Pairing of 23 active electrons in shells of a cubic grain: quasi-spin bounds

Above nine frozen levels, the model keeps four levels at ε = 0, 1, 3, 5 (in model units), with room for 6, 3, 3, 6 time-reversed pairs. Of the 23 electrons, one in level 4 stays unpaired (seniority 1), and its fixed energy 5 is left out. With p_j pairs in level j, and S₊ = Σ S_j₊ creating a pair in any state,
H = 2 p₂ + 6 p₃ + 10 p₄ − G S₊S₋, G = 1.5.
Bound the lowest energy E in this sector.

Bounds are rounded outwards (lower ones down, upper ones up), and the terms that go into them to the safe side. Gaps come from the printed numbers, unless stated otherwise.

Blocking leaves Ω = 6, 3, 3, 5 places for 11 pairs. The levels are quasi-spins 3, 3/2, 3/2, 5/2, with S_j₊S_j₋ = p_j(Ω_j − p_j + 1). The Fermi sea p = (6, 3, 2, 0) gives E ≤ 18 − 1.5·(6·1 + 3·1 + 2·2) = −1.5. The total quasi-spin is ≤ 17/2, so its Casimir gives S₊S₋ ≤ 11·7 = 77 and E ≥ 18 − 1.5·77 = −97.5. The state φ that attains 77 fills each level to 11/17, and has energy (11/17)·74 − 115.5 ≤ −67.6.

Cauchy–Schwarz. Here the hole ordering S₊S₋ = S₋S₊ + 5 does better. With weights w = 0.34, 0.18, 0.18, 0.3 of sum 1, S₋S₊ ≤ Σ S_j₋S_j₊/w_j, so H ≥ Σ f_j(p_j) − 7.5 with convex f_j:
f₁ = −(1.5/0.34)(p + 1)(6 − p), increments −17.6, −8.8, 0, 8.8, 17.6, 26.5
f₂ = 2 p − (1.5/0.18)(p + 1)(3 − p), increments −6.3, 10.3, 27.0
f₃ = 6 p − (1.5/0.18)(p + 1)(3 − p), increments −2.3, 14.3, 31.0
f₄ = 10 p − (1.5/0.3)(p + 1)(5 − p), increments −5.0, 5.0, 15.0, 25.0, 35.0
The 11 smallest increments end at 15.0 (next: 17.6) and give p = (4, 2, 2, 3), so E ≥ −44.12 − 21 − 13 − 10 − 7.5 ≥ −95.7.

Pair vibrations (RPA). Close the lowest three levels, with twelve pairs and energy 24. Let b = S_j₋/√Ω_j above and S_j₊/√Ω_j below. Then b†b is at most the number of excitations and [b, b†] ≤ 1, so Bogoliubov's sum of squares for true bosons, if stable, still bounds H from below. Give the bosons the coupling 0.18, and bound the other 1.32 of G by the Casimir. The modes solve
6/z + 3/(z − 2) + 3/(z − 6) + 5/(10 − z) = 1/0.18.
At z = 7.3 the left side is at most 0.822 + 0.567 + 2.308 + 1.852 < 1/0.18, so this chemical potential is stable, and the roots below that are ≤ 0.76, 2.82 and 7.3. Their shifts from the closed levels give the zero-point energy, and the missing pair counts at the chemical potential, so E ≥ 24 − 7.3 − (0.76 − 0) − (2.82 − 2) − (7.3 − 6) − 1.32·77 ≥ −87.9.

Barta. No off-diagonal element of H is positive, so E is at least the least local energy Hψ/ψ of any ψ > 0. With the amplitude Π x_j^p_j on each placement of the 11 pairs, Hψ/ψ = Σ 2ε_j p_j − G[11 + (Σ p_j/x_j)(Σ (Ω_j − p_j) x_j)]. For x = 1, 0.935, 0.806, 0.674, the five lowest of the 63 fillings p and the highest are
(6, 3, 2, 0): 18 − 1.5·(11 + 11.69·4.176) ≥ −71.73
(0, 3, 3, 5): 74 − 1.5·(11 + 14.35·6) ≥ −71.65
(3, 0, 3, 5): 68 − 1.5·(11 + 14.1405·5.805) ≥ −71.63
(6, 0, 0, 5): 50 − 1.5·(11 + 13.4184·5.223) ≥ −71.63
(1, 2, 3, 5): 72 − 1.5·(11 + 14.28·5.935) ≥ −71.63
(3, 3, 3, 2): 44 − 1.5·(11 + 12.898·5.022) ≥ −69.67
So E ≥ −71.73.

Two-level pieces. Write H as a sum of three pieces, each with one step of the spectrum and a share of G, so that E is at least the sum of their minima. With q pairs above level k, a piece is tridiagonal in q, for two quasi-spins that Perron–Frobenius makes maximal.
k | piece | quasi-spins | q | lowest ≥
1 | 2 q − 0.285 S₊S₋ | 3, 11/2 | 5 to 11 | −8.451
2 | 4 q − 0.615 S₊S₋ | 9/2, 4 | 2 to 8 | −28.229
3 | 4 q − 0.6 S₊S₋ | 6, 5/2 | 0 to 5 | −34.666
Piece 1 has diagonal (−1.685, −1.11, 0.605, 3.46, 7.455, 12.59, 18.865) and off-diagonal −0.285·(√216, √350, √384, 18, √200, √66). Shifted by 8.451, its pivots are 6.77, 4.75, 3.07, 1.75, 0.833, 1.55, 24 > 0.
Piece 2 has diagonal (−6.145, −8.91, −9.215, −7.06, −2.445, 4.63, 14.165) and off-diagonal −0.615·(√162, √320, √420, √432, √350, √192). Shifted by 28.229, its pivots are 22.1, 16.5, 11.7, 7.59, 4.26, 1.76, 1.1 > 0.
Piece 3 has diagonal (−13.2, −17, −18.4, −17.4, −14, −8.2) and off-diagonal −0.6·(√110, √240, 18, √320, √210). Shifted by 34.666, its pivots are 21.5, 15.8, 10.8, 6.47, 2.86, 0.064 > 0.
Summing all three, E ≥ −71.35.

The projected BCS state (S₁₊ + 0.93 S₂₊ + 0.79 S₃₊ + 0.67 S₄₊)¹¹|blocked⟩/11! has a squared norm of about 354, the t¹¹ coefficient of (1 + t)⁶ (1 + 0.8649 t)³ (1 + 0.6241 t)³ (1 + 0.4489 t)⁵. It has ⟨p⟩ ≈ 4.37, 2.09, 1.86, 2.67 and, from unrounded values, Σ 2ε_j⟨p_j⟩ ≤ 42.0647 and ⟨S₊S₋⟩ ≥ 75.03343, so E ≤ 42.0647 − 1.5·75.03343 ≤ −70.485. Barta's least and greatest local energies Hψ/ψ for a converged ψ > 0 (63 components, 10 ms) give −70.488 ≤ E ≤ −70.487, with ⟨p⟩ ≈ 4.37, 2.09, 1.86, 2.68. That upper bound is a gain of 68.987 on the sea, of which this projected state misses 0.0029%.

The column G = 1.5 gives the gap from each lower bound above to −70.487, as a share of that gain. The other two use their own gains, and retuned, unrounded bounds.
method | G = 0.375 | G = 1.5 | G = 6 | time
Casimir | 345% | 39% | 8.2% | <1 ms
Cauchy–Schwarz | 71% | 37% | 30% | 30 ms
bosons | 164% | 25% | 5.5% | 70 ms
Barta | 51% | 1.8% | 0.082% | 30 ms
two-level pieces | 47% | 1.3% | 0.060% | 30 ms